Conserved strings in six Majorana fermions with six couplings

The γᵢ are Hermitian, with γᵢγⱼ + γⱼγᵢ = 2δᵢⱼ, and act on 8 states, of both fermion parities. A string is a Hermitian product such as iγ₁γ₂, and squares to 1. Find the lowest eigenvalue E₀, and the next, of
  (a) H = −iγ₃γ₄ − 2γ₁γ₂γ₃γ₄ − γ₁γ₂γ₅γ₆ + 2γ₁γ₃γ₅γ₆ + 2γ₂γ₃γ₅γ₆ + γ₃γ₄γ₅γ₆
  (b) H = 3iγ₃γ₄ − 2γ₁γ₂γ₃γ₄ − 2γ₁γ₂γ₅γ₆ − 2γ₁γ₃γ₅γ₆ − γ₂γ₃γ₅γ₆ − γ₃γ₄γ₅γ₆
  (c) H = −iγ₃γ₄ − γ₁γ₂γ₃γ₄ − γ₁γ₂γ₅γ₆ + 2γ₁γ₃γ₅γ₆ + 2γ₂γ₃γ₅γ₆ − γ₃γ₄γ₅γ₆
  (d) H = −2iγ₃γ₄ + γ₁γ₂γ₃γ₄ − γ₁γ₂γ₅γ₆ − γ₁γ₃γ₅γ₆ − 2γ₂γ₃γ₅γ₆ + 2γ₃γ₄γ₅γ₆

Lower bounds are rounded down. Percentages come from the rounded numbers as printed.

(a) A sum Σ aP of mutually anticommuting strings squares to Σ a², so it is at least −√(Σ a²). Splitting the terms into such groups,
  2γ₁γ₃γ₅γ₆ + 2γ₂γ₃γ₅γ₆ + γ₃γ₄γ₅γ₆ ≥ −√(4 + 4 + 1) = −3
  −iγ₃γ₄ − 2γ₁γ₂γ₃γ₄ − γ₁γ₂γ₅γ₆ ≥ −4 (term by term)
and E₀ ≥ −7.

The independent strings q₁ = iγ₅γ₆ and q₂ = γ₁γ₂γ₃γ₄ commute with each other and with every term, so each can be set to ±1. Since γ₁γ₂γ₅γ₆ = q₁q₂·iγ₃γ₄, γ₃γ₄γ₅γ₆ = −q₁·iγ₃γ₄, γ₁γ₂γ₃γ₄ = q₂,
  H = −2q₂ + (−1 − q₁q₂ − q₁)iγ₃γ₄ + 2γ₁γ₃γ₅γ₆ + 2γ₂γ₃γ₅γ₆.
Here iγ₃γ₄, γ₁γ₃γ₅γ₆ and γ₂γ₃γ₅γ₆ anticommute. In a sector their sum is traceless, and gives a square root with either sign.

Each row is a sector. Its lowest level is the constant, if any, minus the length of each vector of coefficients.
q₁ q₂ | constant | coefficients of iγ₃γ₄, γ₁γ₃γ₅γ₆, γ₂γ₃γ₅γ₆ | lowest level
+ + | −2 | (−3, 2, 2) | −2 − √17 ≈ −6.123
+ − | 2 | (−1, 2, 2) | −1
− + | −2 | (1, 2, 2) | −5
− − | 2 | (−1, 2, 2) | −1

Each choice of the q's and of the roots' signs holds one state. So E₀ = −2 − √17 ≈ −6.1231, with one state. The next level is −5, and the gap is −3 + √17 ≈ 1.1231. The first bound was 14% too low.

(b) Grouping the terms,
  3iγ₃γ₄ − 2γ₁γ₃γ₅γ₆ − γ₂γ₃γ₅γ₆ ≥ −√(9 + 4 + 1) = −√14
  −2γ₁γ₂γ₃γ₄ − 2γ₁γ₂γ₅γ₆ − γ₃γ₄γ₅γ₆ ≥ −5 (term by term)
and E₀ ≥ −5 − √14 ≥ −8.7417.

As before,
  H = −2q₂ + (3 − 2q₁q₂ + q₁)iγ₃γ₄ − 2γ₁γ₃γ₅γ₆ − γ₂γ₃γ₅γ₆.

q₁ q₂ | constant | coefficients of iγ₃γ₄, γ₁γ₃γ₅γ₆, γ₂γ₃γ₅γ₆ | lowest level
+ + | −2 | (2, −2, −1) | −5
+ − | 2 | (6, −2, −1) | 2 − √41 ≈ −4.403
− + | −2 | (4, −2, −1) | −2 − √21 ≈ −6.583
− − | 2 | (0, −2, −1) | 2 − √5 ≈ −0.236

Each choice of the q's and of the roots' signs holds one state. So E₀ = −2 − √21 ≈ −6.5826, with one state. The next level is −5, and the gap is −3 + √21 ≈ 1.5826. The first bound was 33% too low.

(c) Grouping the terms,
  2γ₁γ₃γ₅γ₆ + 2γ₂γ₃γ₅γ₆ − γ₃γ₄γ₅γ₆ ≥ −√(4 + 4 + 1) = −3
  −iγ₃γ₄ − γ₁γ₂γ₃γ₄ − γ₁γ₂γ₅γ₆ ≥ −3 (term by term)
and E₀ ≥ −6.

As before,
  H = −q₂ + (−1 − q₁q₂ + q₁)iγ₃γ₄ + 2γ₁γ₃γ₅γ₆ + 2γ₂γ₃γ₅γ₆.

q₁ q₂ | constant | coefficients of iγ₃γ₄, γ₁γ₃γ₅γ₆, γ₂γ₃γ₅γ₆ | lowest level
+ + | −1 | (−1, 2, 2) | −4
+ − | 1 | (1, 2, 2) | −2
− + | −1 | (−1, 2, 2) | −4
− − | 1 | (−3, 2, 2) | 1 − √17 ≈ −3.123

Each choice of the q's and of the roots' signs holds one state. So E₀ = −4, with two states. The next level is 1 − √17, and the gap is 5 − √17 ≈ 0.8769. The first bound was 50% too low.

(d) Grouping the terms,
  −γ₁γ₃γ₅γ₆ − 2γ₂γ₃γ₅γ₆ + 2γ₃γ₄γ₅γ₆ ≥ −√(1 + 4 + 4) = −3
  −2iγ₃γ₄ + γ₁γ₂γ₃γ₄ − γ₁γ₂γ₅γ₆ ≥ −4 (term by term)
and E₀ ≥ −7.

As before,
  H = q₂ + (−2 − q₁q₂ − 2q₁)iγ₃γ₄ − γ₁γ₃γ₅γ₆ − 2γ₂γ₃γ₅γ₆.

q₁ q₂ | constant | coefficients of iγ₃γ₄, γ₁γ₃γ₅γ₆, γ₂γ₃γ₅γ₆ | lowest level
+ + | 1 | (−5, −1, −2) | 1 − √30 ≈ −4.477
+ − | −1 | (−3, −1, −2) | −1 − √14 ≈ −4.742
− + | 1 | (1, −1, −2) | 1 − √6 ≈ −1.449
− − | −1 | (−1, −1, −2) | −1 − √6 ≈ −3.449

Each choice of the q's and of the roots' signs holds one state. So E₀ = −1 − √14 ≈ −4.7417, with one state. The next level is 1 − √30, and the gap is 2 + √14 − √30 ≈ 0.2644. The first bound was 48% too low.